At which order in the interaction does each density-matrix bound fail? The hydroxymethyl anion (H₂COH⁻) with O–H3 at 1.2 Å, (6e, 6o)

The model geometry is Cs, with these bond lengths in Å: C–O 1.48; C–H1, C–H2 1.13; O–H3 0.97. Angles: H1–C–O 106°, H3–O–C 110°. Dihedral: H1–C–O–H3 53°. From there O–H3 is set to 1.2 Å, the pieces moving rigidly. H is the Coulomb Hamiltonian of 6 electrons in the 6 active orbitals of a ¹A′ CASSCF/cc-pVDZ solution, with 6 inner orbitals (5 a′, 1 a″) kept full. The orbitals listed are the canonical Hartree–Fock orbitals of this H. This finite model is defined by its integrals in double precision, and its lower bounds say nothing about the continuum.

Orbitals (Cs labels; main atomic weights):
1 (a′): σ(C–H, O–H); H1/H2 1s 36%, C 2p 30%, O 2p 16%
2 (a′): σ(O–H3); O 2p 42%, H3 1s 33%
3 (a″): σ(C–H); H1/H2 1s 53%, C 2p 46%
4 (a′): σ*(O–H3); H3 1s 55%, O 2p 36%
5 (a′): σ*(C–H); H1/H2 1s 46%, C 2s 24%
6 (a″): σ*(C–H); C 2p 46%, H1/H2 1s 43%

The determinant Φ with occupations |222000⟩ lies at −114.3000 hartree. E is H's lowest singlet eigenvalue, in millihartree (mEh) from there, and −E will be called the correlation energy. Now let F be Φ's Fock operator and H(λ) = F + λ(H − F), with integrals again in double precision. E(λ) is its lowest singlet eigenvalue minus ⟨Φ|H(λ)|Φ⟩. How do the lower bounds on E(λ)/λ² depend on λ?

Energy bounds are rounded outwards (lower ones down, upper ones up). The gaps and percentages that follow come from the printed numbers, and are rounded up where marked ≤.

⟨H⟩ is linear in the one- and two-electron density matrices (the moments), so its minimum under conditions that every state obeys is a lower bound, here certified in interval arithmetic. The minimizing moments are called the optimum. With annihilators a, occupations n = a†a and their total N, ⟨B†B⟩ ≥ 0 for any linear combination B of monomials aa (D), a†a† (Q) or a†a (G). For aaa (T1) or a†aa (T2), the three-electron terms cancel in ⟨B†B + BB†⟩ ≥ 0. The moments are spin-invariant, and obey the sum rules ⟨X(N − 6)⟩ = ⟨XS_z⟩ = 0 for X = 1 or a†a.

The orbital energies are −414, −273, −218, 614, 888, 899 mEh. As λ → 0, E/λ² tends to the MP2 energy. In it, moving electrons i,j → a,b gives −c(x² + y² − xy)/Δ, with the repulsion integrals x = (i,a|j,b) and y = (i,b|j,a), the rise Δ in orbital energies, and c = 1, 2 or 4 orderings of the indices. The largest terms are:
2,2 → 4,4: (2,4|2,4) = 152, so −152²/1774 = −13.0
1,3 → 5,6: (1,5|3,6) = 81 and (1,6|3,5) = 43, so −4×(81² + 43² − 81×43)/2419 = −8.1
1,2 → 4,4: (1,4|2,4) = −82, so −2×82²/1915 = −7.0
3,3 → 6,6: (3,6|3,6) = 113, so −113²/2234 = −5.7
1,1 → 5,5: (1,5|1,5) = 93, so −93²/2604 = −3.3
2,3 → 5,6: (2,5|3,6) = 47 and (2,6|3,5) = 25, so −4×(47² + 25² − 47×25)/2278 = −2.9
1,2 → 5,5: (1,5|2,5) = 52, so −2×52²/2463 = −2.2
From unrounded integrals, all terms add up to −47.81 (uncertified).

Bounds on E/λ², from above by the numerically exact full-CI state Ψ, with each gap as a share of that correlation energy. Pauli caps each spin orbital at one electron, and – was not solved.
λ | weight of Φ | upper | D+Pauli | DQ | DG | DQG | DQG+T1 | DQG+T1+T2
1/32 | 0.99998 | −48.3354 | −31646 (65372%) | −147.0 (204%) | −49.386 (2.2%) | −48.858 (1.1%) | −48.3479 (0.026%) | –
1/16 | 0.99991 | −48.8759 | −15894 (32419%) | −147.3 (201%) | −49.939 (2.2%) | −49.405 (1.1%) | −48.8887 (0.026%) | –
1/8 | 0.9996 | −49.9955 | −8018 (15937%) | −148.1 (196%) | −51.087 (2.2%) | −50.543 (1.1%) | −50.0097 (0.028%) | −49.9957 (≤ 0.00041%)
1/4 | 0.9983 | −52.4025 | −4080 (7686%) | −150.1 (186%) | −53.559 (2.2%) | −52.997 (1.1%) | −52.4235 (0.040%) | −52.4029 (0.00076%)
1/2 | 0.9915 | −58.0129 | −2112 (3541%) | −154.4 (166%) | −59.346 (2.3%) | −58.735 (1.2%) | −58.0683 (0.095%) | −58.0154 (0.0043%)
1 | 0.945 | −73.8469 | −1140 (1444%) | −169.8 (130%) | −75.816 (2.7%) | −75.012 (1.6%) | −74.101 (0.34%) | −73.8735 (0.036%)
2 | 0.449 | −142.664 | −843 (491%) | −546 (283%) | −148.57 (4.1%) | −146.05 (2.4%) | −143.447 (0.55%) | −143.139 (0.33%)
−1/2 | 0.9959 | −40.7386 | −2441 (5892%) | −152.9 (275%) | −41.647 (2.2%) | −41.220 (1.2%) | −40.7778 (0.096%) | −40.7390 (0.00098%)
−1 | 0.988 | −35.5538 | −1404 (3849%) | −168.7 (374%) | −36.400 (2.4%) | −36.039 (1.4%) | −35.6552 (0.29%) | −35.5554 (0.0045%)
seconds at λ = 1 | – | – | 0.02 | 0.03 | 0.04 | 0.05 | 0.09 | 0.5

If a gap in E goes as λᵖ, then doubling λ multiplies the gap in E/λ² by 2ᵖ⁻².
conditions | λ | p
D+Pauli | 1/32 to 1/16 | 2 + log₂(15845.1241/31597.6646) = 1.0
DQ | 1/32 to 1/16 | 2 + log₂(98.4241/98.6646) = 2.0
DG | 1/32 to 1/16 | 2 + log₂(1.0631/1.0506) = 2.0
DQG | 1/32 to 1/16 | 2 + log₂(0.5291/0.5226) = 2.0
DQG+T1 | 1/32 to 1/16 | 2 + log₂(0.0128/0.0125) = 2.0
DQG+T1+T2 | 1/2 to 1 | 2 + log₂(0.0266/0.0025) = 5.4
To judge by these couplings: D+Pauli fails already at first order; DQ, DG, DQG and DQG+T1 get the second-order (MP2) term wrong; DQG+T1+T2 has an error that falls much faster than λ².

An eigenvalue is the least value of a condition's mean square over B with coefficients of norm 1. These are uncertified, like the moments below (– if above −10⁻⁵).
λ | 1/8 | 1/4 | 1/2 | 1 | 2 | −1/2 | −1
G at the DQ optimum | −0.0073 | −0.030 | −0.12 | −0.53 | −1.6 | −0.087 | −0.32
T1 at the DQG optimum | −0.00002 | −0.00008 | −0.00037 | −0.0020 | −0.049 | −0.00033 | −0.0013
T2 at the DQG optimum | −0.00003 | −0.00012 | −0.00054 | −0.0031 | −0.071 | −0.00045 | −0.0021

At λ = 1/4, the DQ optimum violates G, for example on orbital 4 [σ*(O–H3)]. For B = a†₄↑a₄↓, B†B = (1−n₄↑)n₄↓ = n₄↓ − n₄↑n₄↓ has the rounded mean 0.0000 in Ψ, but −0.0014 in that optimum.

At λ = 1/4, the DQG optimum violates T1, for example on orbitals 3 [σ(C–H)] and 5, 6 [σ*(C–H)]. Take B₁ = a₅↓a₅↑a₃↑ and B₂ = a₆↓a₆↑a₃↑ (braces are anticommutators).
rounded mean of | Ψ | DQG
{B₁†, B₁} = n₃↑n₅↑n₅↓ + (1−n₃↑)(1−n₅↑)(1−n₅↓) = 1 − n₃↑ − n₅↑ − n₅↓ + n₃↑n₅↑ + n₃↑n₅↓ + n₅↑n₅↓ | 0.00037 | 0.00040
{B₂†, B₂} = n₃↑n₆↑n₆↓ + (1−n₃↑)(1−n₆↑)(1−n₆↓) | 0.00008 | 0.00001
{B₁†, B₂} = [n₃↑ + (1−n₃↑)]a†₅↑a†₅↓a₆↓a₆↑ = a†₅↑a†₅↓a₆↓a₆↑ | 0.00016 | 0.00017
In the last column the cross term's size exceeds the Cauchy–Schwarz limit √(0.00040×0.00001) = 0.00006. For B = B₁ − 2B₂, ⟨B†B + BB†⟩ = 0.00040 + 4×0.00001 − 4×0.00017 = −0.00024, against 0.00005 in Ψ.

At λ = 1/4, the DQG optimum violates T2, for example on orbitals 1 [σ(C–H, O–H)], 2 [σ(O–H3)], 3 [σ(C–H)] and 5, 6 [σ*(C–H)]. Take B₁ = a†₆↓a₅↑a₂↑, B₂ = a†₅↓a₅↑a₃↑ and B₃ = a†₆↓a₅↑a₁↑.
rounded mean of | Ψ | DQG
{B₁†, B₁} = n₂↑n₅↑(1−n₆↓) + (1−n₂↑)(1−n₅↑)n₆↓ = n₆↓ + n₂↑n₅↑ − n₂↑n₆↓ − n₅↑n₆↓ | 0.000208 | 0.000172
{B₂†, B₂} = n₃↑n₅↑(1−n₅↓) + (1−n₃↑)(1−n₅↑)n₅↓ | 0.000239 | 0.000157
{B₃†, B₃} = n₁↑n₅↑(1−n₆↓) + (1−n₁↑)(1−n₅↑)n₆↓ | 0.000140 | 0.000093
{B₁†, B₂} = −[n₅↑ + (1−n₅↑)]a†₂↑a†₅↓a₆↓a₃↑ = −a†₂↑a†₅↓a₆↓a₃↑ | 0.000066 | 0.000060
{B₁†, B₃} = [n₅↑(1−n₆↓) − (1−n₅↑)n₆↓]a†₂↑a₁↑ = (n₅↑ − n₆↓)a†₂↑a₁↑ | −0.000081 | −0.000116
{B₂†, B₃} = −[n₅↑ + (1−n₅↑)]a†₃↑a†₆↓a₅↓a₁↑ = −a†₃↑a†₆↓a₅↓a₁↑ | 0.000112 | 0.000107
For B = B₁ − B₂ + B₃, the last column gives ⟨B†B + BB†⟩ = 0.000172 + 0.000157 + 0.000093 − 2×0.000060 − 2×0.000116 − 2×0.000107 = −0.000144, against 0.000069 in Ψ.

At λ = 2, the DQ optimum violates G, for example on orbitals 1 [σ(C–H, O–H)], 3 [σ(C–H)] and 5, 6 [σ*(C–H)]. Take B₁ = a†₁↑a₃↑ and B₂ = a†₅↓a₆↓.
rounded mean of | Ψ | DQ
B₁†B₁ = (1−n₁↑)n₃↑ = n₃↑ − n₁↑n₃↑ | 0.154 | 0.207
B₂†B₂ = (1−n₅↓)n₆↓ = n₆↓ − n₅↓n₆↓ | 0.143 | 0.201
B₁†B₂ = a†₃↑a₁↑a†₅↓a₆↓ = a†₃↑a†₅↓a₆↓a₁↑ | −0.089 | −0.468
In the last column the cross term's size exceeds the Cauchy–Schwarz limit √(0.207×0.201) = 0.204. For B = B₁ + B₂, ⟨B†B⟩ = 0.207 + 0.201 − 2×0.468 = −0.528, against 0.119 in Ψ.

At λ = −1, the DG optimum violates Q, for example on orbitals 3 [σ(C–H)] and 6 [σ*(C–H)]. Take B₁ = a†₆↑a†₆↓ and B₂ = a†₃↑a†₃↓.
rounded mean of | Ψ | DG
B₁†B₁ = (1−n₆↑)(1−n₆↓) = 1 − n₆↑ − n₆↓ + n₆↑n₆↓ | 0.99512 | 0.99580
B₂†B₂ = (1−n₃↑)(1−n₃↓) = 1 − n₃↑ − n₃↓ + n₃↑n₃↓ | 0.00198 | 0.00180
B₁†B₂ = a₆↓a₆↑a†₃↑a†₃↓ = a†₃↑a†₃↓a₆↓a₆↑ | 0.03949 | 0.04562
In the last column the cross term's size exceeds the Cauchy–Schwarz limit √(0.99580×0.00180) = 0.04234. For B = B₁ − 18B₂, ⟨B†B⟩ = 0.99580 + 324×0.00180 − 36×0.04562 = −0.06332, against 0.21500 in Ψ.

The DQ gap is 49 times the DG gap with repulsion (λ = 1), and 157 times it with attraction (λ = −1).